Two bosons in a one-dimensional trap with a point barrier

Two identical bosons A of mass 1 move on a continuous line, each in a harmonic trap with ħ = ω = 1, at whose centre sits a fixed point barrier B. Pairs repel by gδ(x − x′), with g(AA) = 2 and g(AB) = 5. E is the lowest level of even parity.

Bounds are rounded outwards (lower ones down, upper ones up). Gaps come from the printed numbers.

In mass-scaled coordinates this is a plane oscillator, where a pair of reduced mass μ makes a δ line of strength γ = g√μ: 2√(1/2) = 1.4142 for AA and 5√1 = 5.0000 for AB. Each ordering fills a wedge of angle φ, with cos²φ = (1/2) × 1/1² = 1/2 (45.00°) for AAB and φ = 90° for ABA. Free levels are 1, 3, 3, 5, 5, 5, 7, 7, …, and hard cores on all three pairs give 1 + 180°/90.00° in ABA, so 1 ≤ E ≤ 3.

In the free state with (0, 0) quanta along and across AA, √π V = 1.4142 + 2 × 5.0000 ≈ 11.414, so first order estimates 1 + 11.414/√π = 7.440, beyond even the hard-core value.

Weinstein weakens each line by letting it act on only n Hermite modes. With G their free resolvent, each negative eigenvalue of 1/γ + G(ε) is a level lifted above ε. Take ε = 2.33 and the mode exp(−x²/2), which leaves 1.83 for the motion across. On one line G = Γ(−0.665)/2Γ(−0.165) = 0.29334. Between lines √π G = Σⱼ C(2j, j) 4⁻ʲ cos²ʲφ/(2j + 1 − ε):
AA and AB: −1/1.33 + (1/4)/0.67 + (3/32)/2.67 + (5/128)/4.67 + (35/2048)/6.67 + …, so the whole series gives G = −0.18690
AB and the other AB: −1/1.33, so G = −0.42420.
On AA and the normalized sum of the AB modes (whose coupling to AA gains √2), 1/γ + G = [[0.70711 + 0.29334, −0.26432], [−0.26432, 0.20000 + 0.29334 − 0.42420]], with eigenvalues −0.00065 and 1.07. Of one free level under 2.33, none can stay, so E ≥ 2.33. At 2.38, [[1.052, −0.218], [−0.218, 0.136]] lifts zero of one, too few.

Rayleigh–Ritz with polynomials in each wedge's polar coordinates gives upper bounds. Gaps are relative to the shift from 1, about 1.75.
n | trial functions | lower | upper | gap | time
1 | 6 | 2.33 | 2.97 | 37% | 80 ms
2 | 15 | 2.720 | 2.755 | 2.0% | 80 ms
4 | 45 | 2.7482 | 2.7533 | 0.29% | 0.10 s
8 | 91 | 2.7521 | 2.7533 | 0.069% | 0.15 s
16 | 191 | 2.75296 | 2.75328 | 0.018% | 0.30 s
32 | 305 | 2.753184 | 2.753278 | 0.0054% | 0.70 s
So 2.753184 ≤ E ≤ 2.753278. Eight modes give 2.590 without AA (whose trial ⟨V⟩ is 0.034) and 1.487 without AB (whose trial ⟨V⟩ is 0.249).

The same methods enclose the other low levels of this symmetry.
level | free | bounds (lower at n = 8) | all cores hard
second | 3 | [3.64857, 3.64880] | 1 + 180°/45.00° ≈ 5.000 in AAB
third | 3 | [4.6812, 4.6853] | 3 + 180°/90.00° ≈ 5.000 in ABA
fourth | 5 | [5.56382, 5.56449] | 3 + 180°/45.00° ≈ 7.000 in AAB
fifth | 5 | [6.59290, 6.59352] | 5 + 180°/90.00° ≈ 7.000 in ABA
sixth | 5 | [6.6189, 6.6277] | 1 + 540°/90.00° ≈ 7.000 in ABA

Scaling all couplings:
g(AA), g(AB) | lower at n = 16 | upper
0.2, 0.5 | 1.531831 | 1.531884
1, 2.5 | 2.46155 | 2.46196
4, 10 | 2.88480 | 2.88502
20, 50 | 2.97737 | 2.97753